Weighted clusters for a compass–Heisenberg-type model on the triangular kagome lattice, K = (1, 1, 1), J = 0.3

Spins 1/2 with Pauli matrices σ = (X, Y, Z) sit on the infinite triangular kagome lattice (a kagome lattice with a small triangle set into each triangle). Its 2D cell has nine sites (A1 to A3, B1 to B6), and B3(0,1) is B3 shifted by (0,1) cells. Each cell's 18 bonds form three symmetry classes:
class 1, K₁ = 1: x-bonds A1–B1, A1–B3(0,1), A2–B4, A2–B5, A3–B2, A3–B6(1,0) (making three-site paths)
class 2, K₂ = 1: y-bonds A1–B2, A1–B6(0,1), A2–B1, A2–B3, A3–B4(1,0), A3–B5 (making three-site paths)
class 3, K₃ = 1: y-bonds B1–B2, B1–B5, B2–B5, B3–B4, B3–B6, B4–B6 (making triangles)
H = Σ K σᵞᵢσᵞⱼ + J Σ σᵢ·σⱼ counts each bond once, with J = 0.3. Here γ is the bond's own axis. Bound the ground-state energy per site, e.

Bounds are rounded outwards (lower ones down, upper ones up). Unless stated otherwise, gaps and percentages come from the printed numbers.

Let k₁, k₂, k₃ be the means of ⟨σᵞσᵞ⟩ over each class and c₁, c₂, c₃ those of ⟨σ·σ⟩ over each class. Then e = (2/3)k₁ + (2/3)k₂ + (2/3)k₃ + 0.2 c₁ + 0.2 c₂ + 0.2 c₃. One bond is diagonal in Bell states, with levels −1.9, −0.7, 1.3, 1.3. Term by term, e ≥ −2 × 1.9 = −3.8000.

Any state bounds e from above. These repeat a unit along the given cell vectors, perhaps with commuting or disjoint gates on top, so that interval arithmetic can evaluate them on the infinite lattice.
optimized unit | repeated by | e ≤
nine unentangled spins | (1,0) (0,1) | −1.1040
nine spins with 18 commuting gates exp(−iθSᶻSᶻ), one a bond, in local axes | (1,0) (0,1) | −1.2620
one 16-site and one 11-site cluster | (1,1) (1,−2) | −1.2692
one 16-site and one 11-site cluster joined by four 4-site and one 3-site gate | (1,1) (1,−2) | −1.2917

For Anderson's cluster bound, spread one cell's total couplings, 6 for k₁, 6 for k₂, 6 for k₃, 1.8 for c₁, 1.8 for c₂ and 1.8 for c₃, over the matching terms in a cluster, to make an operator W. Averaged over its symmetry copies, ⟨W⟩ = 9e in the ground state, so e ≥ λ/9 for its lowest eigenvalue λ. The weights can be tuned, and other terms added with weights that cancel over equivalent places, since neither changes that average. These are six of 48 clusters tried with tuned weights, each the best trade-off of bound and simplicity in its size range, except IV, picked as a weaker contrast:
I, B1 with its four neighbours: B1, B5, B2, A2, A1
II, B1 with its four neighbours and two further sites: B1, B5, B2, A2, A1, B4, B3
III, B1 with its four neighbours and four further sites: B1, B5, B2, A2, A1, A3, B4, B3, B6(0,1)
IV, a class-3 triangle with its three neighbours and three further sites: B1, B2, B5, A1, A2, A3, B3, B4(1,0), B6(0,1)
V, A1 with its four neighbours and six further sites: A1, B1, B3(0,1), B2, B6(0,1), B5, B4(0,1), A2, A2(0,1), A3, A3(−1,1)
VI, a class-3 triangle with its three neighbours and six further sites: B1, B2, B5, A1, A2, A3, B3, B4(1,0), B6(0,1), B4, B3(0,1), B6(1,0)

The table has certified lower bounds on e, with the number of free weights in brackets. The gap is from a row's best bound to the best trial state's energy, relative to that energy's magnitude, 1.2917.
cluster | sites | bonds by class | equal weights | tuned weights | added pair terms | added four-site terms | gap | seconds
I | 5 | 2+2+3 | −1.6207 | −1.5074 (8) | −1.5071 (19) | −1.5071 (40) | 17% | 0.2
II | 7 | 3+3+4 | −1.5585 | −1.4209 (14) | −1.4019 (34) | not run | 8.5% | 0.4
III | 9 | 4+5+4 | −1.5347 | −1.3835 (20) | −1.3696 (70) | not run | 6.0% | 4
IV | 9 | 3+6+3 | −1.5566 | −1.3989 (2) | −1.3912 (4) | not run | 7.7% | 0.3
V | 11 | 6+6+6 | −1.4326 | −1.3677 (12) | −1.3566 (36) | not run | 5.0% | 4
VI | 12 | 6+6+6 | −1.5593 | −1.3590 (6) | −1.3509 (15) | not run | 4.6% | 5
On VI, tuned weights close 75% of the gap from −1.5593 and added pair terms 3.0%.

Number the sites of VI from 1 to 12. Each row's terms share its weight evenly.
for | terms | equal weight | mean in a ground state of that W | tuned weight
k₁ | 1–4, 2–6, 3–5 | 3 | −0.285 | 4.53
k₁ | 4–11, 5–10, 6–12 | 3 | −0.246 | 1.47
k₂ | 1–5, 2–4, 3–6 | 3 | −0.862 | 4.43
k₂ | 4–9, 5–7, 6–8 | 3 | −0.680 | 1.57
k₃ | 1–2, 1–3, 2–3 | 3 | −0.311 | 5.78
k₃ | 7–10, 8–12, 9–11 | 3 | −0.960 | 0.22
c₁ | 1–4, 2–6, 3–5 | 0.9 | 0.037 | 1.35
c₁ | 4–11, 5–10, 6–12 | 0.9 | 0.664 | 0.45
c₂ | 1–5, 2–4, 3–6 | 0.9 | −1.855 | 1.23
c₂ | 4–9, 5–7, 6–8 | 0.9 | −0.665 | 0.57
c₃ | 1–2, 1–3, 2–3 | 0.9 | −0.372 | 1.48
c₃ | 7–10, 8–12, 9–11 | 0.9 | −2.258 | 0.32
Equal weights let k₃ be −0.960 on 7–10 but −0.311 on the equivalent 1–2. Tuning gives these two terms the weights 0.073 and 1.9, and both means become −0.316 in a mixture of the tuned W's lowest states. With these rounded weights, interval Cholesky factorization proves W ≥ −12.2320, so e ≥ −1.3592. The table's −1.3590 comes from a separate certificate, with the weights tuned to seven decimals.

That optimum still tells apart operators that the lattice makes equivalent. Added terms equalize the sets (a), (b) and (c) in turn, each the best of up to four tried, using three of the nine further free weights.
set | added terms | mean just before its turn | weight
(a) | X₁X₉, X₂X₈, X₃X₇ | 0.121 | 0.27
(a) | X₁X₁₀, X₂X₁₁, X₃X₁₂ | −0.040 | −0.27
(b) | Z₁Z₂, Z₁Z₃, Z₂Z₃ | −0.154 | 0.56
(b) | Z₇Z₁₀, Z₈Z₁₂, Z₉Z₁₁ | −0.233 | −0.56
(c) | Y₁Y₉, Y₂Y₈, Y₃Y₇ | −0.224 | −0.28
(c) | Y₁Y₁₀, Y₂Y₁₁, Y₃Y₁₂ | −0.133 | 0.28
The twelve earlier weights are now 4.49, 1.51, 5.19, 0.81, 6.32, −0.32, 1.37, 0.43, 0.96, 0.84, 1.15, 0.65. With this rounding, W ≥ −12.1678, so e ≥ −1.3520, a gain of 0.0072. With unrounded weights, the three steps bring 38%, 40% and 22% of the gain. The table's −1.3509 comes from a separate certificate, with all 15 free weights tuned to seven decimals.

The best lower bound is the table's entry for VI with added pair terms, whose certificate isn't printed. So −1.3509 ≤ e ≤ −1.2917, which is 0.1877 to 0.2469 below the unentangled state's −1.1040. Diagonalizing 9 sites with periods (1,0) (0,1) gives an uncertified −1.3092.
uncertified mean | optimum of cluster VI | best trial state | difference × coefficient in e
k₁ | −0.3688 | −0.2636 | 0.0701
k₂ | −0.6957 | −0.7862 | −0.0603
k₃ | −0.3159 | −0.3197 | −0.0025
c₁ | −0.2708 | −0.0334 | 0.0475
c₂ | −1.3137 | −1.3155 | −0.0004
c₃ | −0.5686 | −0.5449 | 0.0047
The last column adds up to 0.0591, which differs from cluster VI's gap of 0.0592 owing to rounding.

Retuning cluster V, without added terms, at other values of J gives these bounds, beside some of its uncertified means:
J | e ≥ | c₁ | c₂ | c₃
−0.3 | −1.0428 | 0.71 | 0.35 | 0.44
−0.1 | −0.9652 | 0.17 | −0.21 | −0.30
0.1 | −1.1062 | −0.09 | −1.30 | −0.23
0.5 | −1.6854 | −0.45 | −1.30 | −0.75
0.7 | −2.0273 | −0.56 | −1.22 | −0.84
1.1 | −2.7413 | −0.70 | −1.10 | −0.92
Used as a trial state at another J, the original ground state has energy e + ((2/3)c₁ + (2/3)c₂ + (2/3)c₃)(J − 0.3), which can't be below that row's bound. Since e ≤ −1.2917, J = 1.1 gives (2/3)c₁ + (2/3)c₂ + (2/3)c₃ ≥ (−2.7413 + 1.2917)/0.8 ≥ −1.812 and J = 0.1 gives (2/3)c₁ + (2/3)c₂ + (2/3)c₃ ≤ (−1.1062 + 1.2917)/(−0.2) ≤ −0.927.